A lower bound worked in full for H₂GeCH₂, (4e, 4o)

The model geometry is planar C2v, with these bond lengths in Å: Ge–C 1.77; C–H1, C–H2 1.09; Ge–H3, Ge–H4 1.53. Angles: H1–C–Ge 122°, H3–Ge–C 123°. H is the Coulomb Hamiltonian of 4 electrons in the 4 natural orbitals of a ¹A₁ CASSCF/cc-pVDZ solution, with 19 inner orbitals (10 a₁, 1 a₂, 3 b₁, 5 b₂) kept full.

Orbitals (C2v labels; main atomic weights):
1 (a₁): σ(Ge–C); C 2p 42%, Ge 4p 27%, C 2s 15%
2 (b₁): π(Ge–C); C 2p 55%, Ge 4p 44%
3 (b₁): π*(Ge–C); Ge 4p 54%, C 2p 45%
4 (a₁): σ*(Ge–C); Ge 4s 30%, C 2p 22%, Ge 4p 21%

With E_pq = Σ_σ a†_pσ a_qσ, and leaving out the constant energy of the nuclei and inner orbitals, H = Σ h_pq E_pq + ½ Σ (pq|rs)(E_pq E_rs − δ_qr E_ps). The integrals below, rounded to whole millihartrees (mEh), define this finite model, whose lower bounds say nothing about the continuum. Those not related to them by permutation symmetry are zero.
h₁₁ = −1943, h₂₂ = −1450, h₃₃ = −1243, h₄₄ = −1192, h₁₄ = 223, h₂₃ = 217
(11|11) = 573, (22|22) = 372, (33|33) = 393, (44|44) = 507, (11|22) = 409, (11|33) = 403, (11|44) = 518, (22|33) = 372, (22|44) = 394, (33|44) = 405
(12|12) = 47, (13|13) = 18, (14|14) = 124, (23|23) = 117, (24|24) = 28, (34|34) = 42
(11|14) = −104, (11|23) = −79, (12|13) = −9, (12|24) = 1, (12|34) = 40, (13|24) = 21, (13|34) = −7, (14|22) = −58, (14|23) = 92, (14|33) = −65, (14|44) = −100, (22|23) = −69, (23|33) = −70, (23|44) = −69, (24|34) = 3

Enclose its lowest singlet energy E by a trial state and a certificate short enough to check.

Energy bounds are rounded outwards (lower ones down, upper ones up), and floors on eigenvalues and the certificate's constant are rounded down. Gaps come from the printed energies.

The determinant Φ with occupations |2200⟩ has E₀ = 2h₁₁ + 2h₂₂ + (11|11) + (22|22) + 4(11|22) − 2(12|12) = −4299. These orthogonal functions have its spin:
E₃₂²Φ/2, with coupling to Φ (23|23) = 117, lies −2h₂₂ + 2h₃₃ − (22|22) + (33|33) − 4(11|22) + 4(11|33) + 2(12|12) − 2(13|13) = 469 above it
E₃₂E₄₁Φ, with squared norm 4 and coupling to Φ −2(13|24) + 4(14|23) = 326
E₄₁²Φ/2, with coupling to Φ (14|14) = 124
E₃₁²E₄₂²Φ/4, with coupling to Φ 0
On Φ and these, H − E₀ has the lower triangle [0; 117, 469; 326, 288, 4582; 124, 0, 288, 1414; 0, 124, 326, 117, 1865]. The coefficients 1, −0.2, −0.05, −0.08, 0.03 give E ≤ −4299 − 53.2605/1.0573 ≤ −4349.37. Full CI, which is numerically exact, gives E ≤ −4353.357, so the correlation energy E₀ − E is 54.357 mEh.

On 4 electrons, H is a sum over pairs of K = (h + h′)/3 + v, where h and h′ act on the pair's two electrons and v is their repulsion. A singlet has on average 3 singlet and 3 triplet pairs. Each costs at least K's lowest eigenvalue for its spin (the D condition). The normalized pair 11 has 2×(−1943)/3 + 573 = −722.3, and 12 has (−1943 − 1450)/3 + 409 ± 47. Here are K's blocks, as rounded lower triangles, each with a floor on its eigenvalues that was proved by exact elimination.
Singlet 11, 14, 22, 23, 33, 44: [−722.3; −42.0, −403.0; 47.0, 1.4, −594.7; −12.7, 61.0, 4.7, −408.7; 18.0, −9.9, 117.0, 3.3, −435.7; 124.0, −36.3, 28.0, 4.2, 42.0, −287.7] ≥ −768.5
Singlet 12, 13, 24, 34: [−675.0; −15.7, −641.0; 17.3, 132.0, −458.7; 113.0, 2.3, 6.3, −364.7] ≥ −731.8
Triplet 12, 13, 24, 34: [−769.0; 2.3, −677.0; −15.3, −52.0, −514.7; −71.0, −16.3, 0.3, −448.7] ≥ −785.1
Triplet 14, 23: [−651.0; 19.0, −642.7] ≥ −666.3
So E ≥ −3×768.5 − 3×785.1 = −4660.8, a gap of 566% of the correlation energy.

Holes give the Q condition. The full shell has the Fock elements F₁₁ = −1943 + 573 + 2×409 − 47 + 2×403 − 18 + 2×518 − 124 = 1101, F₂₂ = −1450 + 372 + 2×409 − 47 + 2×372 − 117 + 2×394 − 28 = 1080, F₃₃ = −1243 + 393 + 2×403 − 18 + 2×372 − 117 + 2×405 − 42 = 1333, F₄₄ = −1192 + 507 + 2×518 − 124 + 2×394 − 28 + 2×405 − 42 = 1755, F₁₄ = −221 and F₂₃ = −212, and the energy tr(h + F) = −559. Its 4 holes have −F for h and the same repulsion, and form 3 singlet and 3 triplet pairs.
Singlet 11, 14, 22, 23, 33, 44: [−161.0; −42.9, −310.0; 47.0, 1.4, −348.0; −12.7, 61.0, 2.4, −315.3; 18.0, −9.9, 117.0, 0.9, −495.7; 124.0, −37.2, 28.0, 4.2, 42.0, −663.0] ≥ −700.6
Singlet 12, 13, 24, 34: [−271.0; −17.3, −390.3; 16.7, 132.0, −523.0; 113.0, 1.7, 4.7, −582.3] ≥ −620.4
Triplet 12, 13, 24, 34: [−365.0; 0.7, −426.3; −14.7, −52.0, −579.0; −71.0, −15.7, −1.3, −666.3] ≥ −683.8
Triplet 14, 23: [−558.0; 19.0, −549.3] ≥ −573.2
So E ≥ −559 − 3×700.6 − 3×683.8 = −4712.2, a gap of 660%.

Subtracting squares first does better. Let γ_pq = ⟨E_pq⟩ and Γ_pq,rs = Σ_στ ⟨a†_pσ a†_qτ a_sτ a_rσ⟩ = Γ_qp,sr = Γ_rs,pq in a real state, so that ⟨H⟩ = Σ h_pq γ_pq + ½ Σ (pr|qs) Γ_pq,rs. ‖B‖² is ⟨B†B⟩ summed over any spin components, P†_pq = a†_p↑a†_q↓ + a†_q↑a†_p↓ (one term if p = q), T†_pq creates a normalized triplet pair, and σ_pq = a†_p σ a_q with Pauli's matrices.
s₁ = ‖T†₁₄‖² = 3 − 1.5γ₁₁ − 1.5γ₄₄ + 0.5Γ₁₄,₁₄ − 0.5Γ₁₄,₄₁
s₂ = ‖P†₁₁ + 0.67P†₂₂ + 0.17P†₃₃ + 0.11P†₄₄‖² = 1.4899 − γ₁₁ − 0.4489γ₂₂ − 0.0289γ₃₃ − 0.0121γ₄₄ + 0.5Γ₁₁,₁₁ + 0.22445Γ₂₂,₂₂ + 0.01445Γ₃₃,₃₃ + 0.00605Γ₄₄,₄₄ + 0.67Γ₁₁,₂₂ + 0.17Γ₁₁,₃₃ + 0.11Γ₁₁,₄₄ + 0.1139Γ₂₂,₃₃ + 0.0737Γ₂₂,₄₄ + 0.0187Γ₃₃,₄₄
s₃ = ‖E₁₄ + 0.46E₂₃ + 0.21E₃₂ + 0.13E₄₁‖² = 0.0169γ₁₁ + 0.0441γ₂₂ + 0.2116γ₃₃ + γ₄₄ + 1.0169Γ₁₄,₄₁ + 0.2557Γ₂₃,₃₂ + 0.26Γ₁₁,₄₄ + 0.5396Γ₁₂,₄₃ + 0.9746Γ₁₃,₄₂ + 0.1932Γ₂₂,₃₃
s₄ = ‖E₁₂ + 0.61E₄₃ + 0.04E₂₄‖² = γ₂₂ + 0.3721γ₃₃ + 0.0016γ₄₄ + Γ₁₂,₂₁ + 0.0016Γ₂₄,₄₂ + 0.3721Γ₃₄,₄₃ + 1.22Γ₁₃,₂₄ + 0.08Γ₁₄,₂₂ + 0.0488Γ₂₃,₄₄
s₅ = ‖P†₁₁ − 0.35P†₁₄ + 0.08P†₄₄ − 0.08P†₂₃‖² = 1.2642 − 1.1225γ₁₁ − 0.0064γ₂₂ − 0.0064γ₃₃ − 0.1289γ₄₄ + 0.756γ₁₄ + 0.5Γ₁₁,₁₁ + 0.1225Γ₁₄,₁₄ + 0.1225Γ₁₄,₄₁ + 0.0064Γ₂₃,₂₃ + 0.0064Γ₂₃,₃₂ + 0.0032Γ₄₄,₄₄ − 0.7Γ₁₁,₁₄ − 0.16Γ₁₁,₂₃ + 0.08Γ₁₁,₄₄ + 0.056Γ₁₄,₂₃ + 0.056Γ₁₄,₃₂ − 0.056Γ₁₄,₄₄ − 0.0128Γ₂₃,₄₄
s₆ = ‖P†₁₃ − 0.55P†₁₂‖² = 2.605 − 1.3025γ₁₁ − 0.3025γ₂₂ − γ₃₃ + 1.1γ₂₃ + 0.3025Γ₁₂,₁₂ + 0.3025Γ₁₂,₂₁ + Γ₁₃,₁₃ + Γ₁₃,₃₁ − 1.1Γ₁₂,₁₃ − 1.1Γ₁₂,₃₁
s₇ = ‖E₂₃ − 0.5E₁₄ + 0.15E₃₂ + 0.06E₄₁‖² = 0.0036γ₁₁ + 0.0225γ₂₂ + γ₃₃ + 0.25γ₄₄ + 0.2536Γ₁₄,₄₁ + 1.0225Γ₂₃,₃₂ − 0.06Γ₁₁,₄₄ − 0.03Γ₁₂,₄₃ − 0.982Γ₁₃,₄₂ + 0.3Γ₂₂,₃₃
s₈ = ‖E₂₄ + 0.87E₁₃ + 0.07E₄₂‖² = 0.0049γ₂₂ + 0.7569γ₃₃ + γ₄₄ + 0.7569Γ₁₃,₃₁ + 1.0049Γ₂₄,₄₂ + 0.1218Γ₁₂,₃₄ + 1.74Γ₁₄,₃₂ + 0.14Γ₂₂,₄₄
s₉ = ‖σ₁₄ + 0.27σ₂₃ − 0.12σ₃₂ − 0.1σ₄₁‖² = 0.03γ₁₁ + 0.0432γ₂₂ + 0.2187γ₃₃ + 3γ₄₄ − 2.02Γ₁₄,₁₄ − 1.01Γ₁₄,₄₁ − 0.1746Γ₂₃,₂₃ − 0.0873Γ₂₃,₃₂ + 0.6Γ₁₁,₄₄ + 0.588Γ₁₂,₃₄ + 0.294Γ₁₂,₄₃ − 1.128Γ₁₃,₂₄ − 0.564Γ₁₃,₄₂ + 0.1944Γ₂₂,₃₃

In ⟨H⟩ − 95.7s₁ − 67s₂ − 296s₃ − 81.2s₄ − 116s₅ − 14.9s₆ − 86s₇ − 58.2s₈ − 28s₉, these coefficients change:
constant: −3×95.7 − 1.4899×67 − 1.2642×116 − 2.605×14.9 ≥ −572.39
γ₁₁: −1943 + 1.5×95.7 + 67 − 0.0169×296 + 1.1225×116 + 1.3025×14.9 − 0.0036×86 − 0.03×28 ≈ −1588.98
γ₂₂: −1450 + 0.4489×67 − 0.0441×296 − 81.2 + 0.0064×116 + 0.3025×14.9 − 0.0225×86 − 0.0049×58.2 − 0.0432×28 ≈ −1512.36
γ₃₃: −1243 + 0.0289×67 − 0.2116×296 − 0.3721×81.2 + 0.0064×116 + 14.9 − 86 − 0.7569×58.2 − 0.2187×28 ≈ −1454.44
γ₄₄: −1192 + 1.5×95.7 + 0.0121×67 − 296 − 0.0016×81.2 + 0.1289×116 − 0.25×86 − 58.2 − 3×28 ≈ −1492.52
γ₁₄: 446 − 0.756×116 ≈ 358.3
γ₂₃: 434 − 1.1×14.9 = 417.61
Γ₁₁,₁₁: 286.5 − 0.5×67 − 0.5×116 = 195
Γ₁₂,₁₂: 409 − 0.3025×14.9 ≈ 404.49
Γ₁₂,₂₁: 47 − 81.2 − 0.3025×14.9 ≈ −38.71
Γ₁₃,₁₃: 403 − 14.9 = 388.1
Γ₁₃,₃₁: 18 − 14.9 − 0.7569×58.2 ≈ −40.95
Γ₁₄,₁₄: 518 − 0.5×95.7 − 0.1225×116 + 2.02×28 = 512.5
Γ₁₄,₄₁: 124 + 0.5×95.7 − 1.0169×296 − 0.1225×116 − 0.2536×86 + 1.01×28 ≈ −136.89
Γ₂₂,₂₂: 186 − 0.22445×67 ≈ 170.96
Γ₂₃,₂₃: 372 − 0.0064×116 + 0.1746×28 ≈ 376.15
Γ₂₃,₃₂: 117 − 0.2557×296 − 0.0064×116 − 1.0225×86 + 0.0873×28 ≈ −44.92
Γ₂₄,₄₂: 28 − 0.0016×81.2 − 1.0049×58.2 ≈ −30.62
Γ₃₃,₃₃: 196.5 − 0.01445×67 ≈ 195.53
Γ₃₄,₄₃: 42 − 0.3721×81.2 ≈ 11.79
Γ₄₄,₄₄: 253.5 − 0.00605×67 − 0.0032×116 ≈ 252.72
Γ₁₁,₁₄: −208 + 0.7×116 = −126.8
Γ₁₁,₂₂: 47 − 0.67×67 = 2.11
Γ₁₁,₂₃: −18 + 0.16×116 = 0.56
Γ₁₁,₃₃: 18 − 0.17×67 = 6.61
Γ₁₁,₄₄: 124 − 0.11×67 − 0.26×296 − 0.08×116 + 0.06×86 − 0.6×28 = 18.75
Γ₁₂,₁₃: −158 + 1.1×14.9 = −141.61
Γ₁₂,₃₁: −18 + 1.1×14.9 = −1.61
Γ₁₂,₃₄: 42 − 0.1218×58.2 − 0.588×28 ≈ 18.45
Γ₁₂,₄₃: 184 − 0.5396×296 + 0.03×86 − 0.294×28 ≈ 18.63
Γ₁₃,₂₄: 80 − 1.22×81.2 + 1.128×28 = 12.52
Γ₁₃,₄₂: 184 − 0.9746×296 + 0.982×86 + 0.564×28 ≈ −4.24
Γ₁₄,₂₂: 2 − 0.08×81.2 ≈ −4.5
Γ₁₄,₂₃: 80 − 0.056×116 ≈ 73.5
Γ₁₄,₃₂: 42 − 0.056×116 − 1.74×58.2 ≈ −65.76
Γ₁₄,₄₄: −200 + 0.056×116 ≈ −193.5
Γ₂₂,₃₃: 117 − 0.1139×67 − 0.1932×296 − 0.3×86 − 0.1944×28 ≈ 20.94
Γ₂₂,₄₄: 28 − 0.0737×67 − 0.14×58.2 ≈ 14.91
Γ₂₃,₄₄: 6 − 0.0488×81.2 + 0.0128×116 ≈ 3.52
Γ₃₃,₄₄: 42 − 0.0187×67 ≈ 40.75
Sharing each, unrounded, among its equal moments gives new integrals, and a new K.
Singlet 11, 14, 22, 23, 33, 44: [−669.32; −5.21, −651.56; 2.11, −3.18, −666.31; 0.40, 3.87, 0.85, −657.71; 6.61, −9.90, 20.94, −0.56, −578.57; 18.75, −52.37, 14.91, 2.49, 40.75, −489.56] ≥ −671.39
Singlet 12, 13, 24, 34: [−668.00; −2.01, −667.33; 2.72, 4.14, −638.24; 18.54, −12.28, 3.60, −565.53] ≥ −671.40
Triplet 12, 13, 24, 34: [−590.58; −0.40, −585.42; −0.72, 8.38, −577.01; −0.09, −1.72, −2.40, −589.11] ≥ −590.67
Triplet 14, 23: [−377.78; 69.63, −567.87] ≥ −590.65
So E ≥ −572.39 − 3×671.40 − 3×590.67 = −4358.60, a gap of 9.6%, and with the short trial state −4358.60 ≤ E ≤ −4349.37.

What each square buys, with the weights optimized afresh each time:
square | E ≥ with those up to it | E ≥ with all but it
s₁ | −4575 | −4434.0
s₂ | −4513.0 | −4442.3
s₃ | −4445.9 | −4477.6
s₄ | −4405.2 | −4418.9
s₅ | −4382.1 | −4393.9
s₆ | −4371.6 | −4371.3
s₇ | −4367.3 | −4371.4
s₈ | −4365.8 | −4367.1
s₉ | −4358.4 | −4365.8

A semidefinite program over all squares of aa, a†a† and a†a (DQG) certifies −4354.940 (a gap of 2.9%, in 0.07 s). Adding T1 and T2′, the sums of two squares of cubic operators whose three-electron terms cancel, gives −4353.406 (a gap of 0.090%, in 0.2 s).